CH₃ torsion in 1,1-difluoroacetone: the A–E splitting

The CH₃ group of 1,1-difluoroacetone (SMILES CC(=O)C(F)F), with the dihedral H–C–C–O near 0°, turns about its C–C bond. In cm⁻¹, on 2π-periodic functions,

H = −5.29 d²/dφ² + V, V = 248(1 − cos 3φ)/2 − 29(1 − cos 6φ)/2.

V was fitted to MP2/def2-TZVP energies along a relaxed scan, and F = 5.29 comes from the reduced moment of inertia; the rounded numbers define H.

H mixes the waves exp(imφ) only within a class of m modulo 3. Let E_A and E_E be the lowest levels for m ≡ 0 and m ≡ 1, and bound δ = E_E − E_A. All claims are about this model, not about experiment.

Bounds, including derived ones, are rounded outwards (lower ones down, upper ones up). Widths, ratios and the difference of two Ritz values come from the printed numbers.

With c = cos 3φ, V = 95 − 124c + 29c² ≥ 0. The positive function exp(bc) has local energy Hψ/ψ = V + 47.61(bc − b²(1 − c²)). At b = 0.8 that is 64.5296 − 85.912c + 59.4704c², least at c = 0.722, so by Barta's inequality both levels are at least 33.50.

In plane waves the diagonal is 5.29m² + 109.5, and m is coupled to m ± 3 by −62 and to m ± 6 by 7.25. For E_E keep the 3 waves m = −2, 1, 4, whose diagonal entries are 130.66, 114.79, 194.14. The lowest eigenvector of this block is about (0.551, 0.779, 0.301), and gives E_E ≤ 47.0.

Since V ≥ 0 and E_E ≤ 47, on the omitted waves H − E_E is at least the diagonal matrix 5.29m² − 47, which is 85.25 at m = −5, 212.21 at m = 7, 291.56 at m = −8 and 482 at m = 10, and larger beyond. Eliminating them (a Schur complement) therefore takes at most Σₘ H_am H_mb/(5.29m² − 47) from the block, as a matrix in a and b. The corners lose 62²/85.25 + 7.25²/291.56 = 45.271 at m = −2 and 62²/212.21 + 7.25²/482 = 18.223 at m = 4; the off-diagonal entries beside them lose −5.27 and −2.12, and the diagonal loses 0.864 at m = 1. With 33.1 subtracted from its diagonal, the lowered block has the positive pivots 52.29, 19.28, 1.5. So E_E ≥ 33.1.

Keeping more waves of least |m| in each class gives:

waves | E_A | E_E | δ | width/final δ | time
1 | ≤ 109.5 | ≤ 114.8 | no bound | – | 1 ms
3 | [38.71, 45.06] | [33.1, 47.0] | [−12, 9] | 210 | 9 ms
5 | [41.682, 41.705] | [41.75, 41.87] | [0.04, 0.19] | 1.5 | 20 ms
7 | [41.68837, 41.68873] | [41.78875, 41.78900] | [0.10002, 0.10063] | 0.0061 | 30 ms
9 | [41.6884205, 41.6884260] | [41.788782, 41.788800] | [0.100356, 0.100380] | 0.00024 | 40 ms
11 | [41.6884209, 41.6884210] | [41.7887838, 41.7887839] | [0.1003628, 0.1003630] | 2.0×10⁻⁶ | 60 ms

With 1 wave the omitted floor, 47.61 at |m| = 3, is not above the rounded upper bound 109.5, so E_A has no Schur bound. Barta's bound misses E_A by 8.2, or 82 times δ, and the Schur bound overtakes it with 3 waves. The two levels' brackets separate with 5 waves. The difference of two Ritz values is no bound: with 3 waves it is 1.9. For 1,1-difluoroacetone the splitting is 3.0088 to 3.0089 GHz, 0.0190 of the free rotor's value 5.29 cm⁻¹.

Changing one thing at a time:

change | waves | E_A | δ | lower end/0.1003628
CD₃ (F = 2.69) | 13 | [29.620, 29.621] | [0.002862, 0.002863] | 0.0285
CT₃ (F = 1.83) | 15 | [24.331, 24.332] | [0.0002121, 0.0002122] | 0.00211
cos 6φ term dropped | 11 | [51.104, 51.105] | [0.0763628, 0.0763629] | 0.761
coefficient 248 lowered to 210 | 9 | [36.743, 36.744] | [0.1804, 0.1805] | 1.80
coefficient 248 raised to 290 | 11 | [46.656, 46.657] | [0.05433, 0.05434] | 0.541

Without the term in cos 6φ H is Mathieu's operator with q = 248/47.61 ≈ 5.20899. The deep-well formula 285.66·√(2/π)·q^(3/4)·exp(−4√q) gives 0.08522, which is 1.12 times the certified 0.0763628.

Gaps and ratios use the printed bounds unless stated. Intermediate decimals and uncertified values are each rounded from full precision. The final splitting is the row with 11 waves.